Bound states of a network with two attractive vertices and four leads

The wires are AC, CD, DF, EF of length 1; AB, BF, DE of length 2. Half-infinite leads start at A, D, E and F. A continuous ψ has the energy ∫ψ′² + Σαψ(vertex)², with α = −1/2 at C and E; α = 0 at A and F; α = 1 at B and D. Count the levels λ = −κ² below the continuum, and bound them.

Bounds on λ and κ are rounded outwards (lower ones down, upper ones up).

For given vertex values, named after the vertices, the least energy is approached with ψ linear on the wires and nearly constant on the leads:

3A²/2 + 2B² + 3C²/2 + 7D²/2 + E² + 5F²/2 − AB − 2AC − BF − 2CD − DE − 2DF − 2EF
= (3/2)(A − B/3 − 2C/3)² + (11/6)(B − 2C/11 − 3F/11)² + (17/22)(C − 22D/17 − 2F/17)² + (75/34)(D − 17E/75 − 38F/75)² + (133/150)(E − 188F/133)² + (2/133)F².

No square is negative, so nothing lies below zero.

Cutting every wire at its midpoint lowers all levels, and forcing ψ = 0 at a vertex's neighbours raises the lowest. Either way, each attractive vertex is left at the centre of a star, whose κ solves one equation.

vertex | cut star | pinned star
C | κ[2 tanh(κ/2)] = 1/2, κ ≤ 0.723 | unbound: Σ1/ℓ = 2 ≥ 1/2
E | κ[1 + tanh(κ/2) + tanh(κ)] = 1/2, κ ≤ 0.336 | unbound: Σ1/ℓ = 3/2 ≥ 1/2

So the stars only exclude levels below −0.523.

With R the inverse of the zero-energy form's matrix, changing one α by −1/Rᵥᵥ makes that form singular, and a level passes through zero.

vertex | α | Rᵥᵥ | the count becomes
A | 0 | 125/2 | 1 for α < −2/125 ≈ −0.0160
B | 1 | 33/2 | 1 for α < 31/33 ≈ 0.939
C | −1/2 | 96 | 1 for α < −49/96 ≈ −0.510
D | 1 | 46 | 1 for α < 45/46 ≈ 0.978
E | −1/2 | 134 | 1 for α < −34/67 ≈ −0.507
F | 0 | 133/2 | 1 for α < −2/133 ≈ −0.0150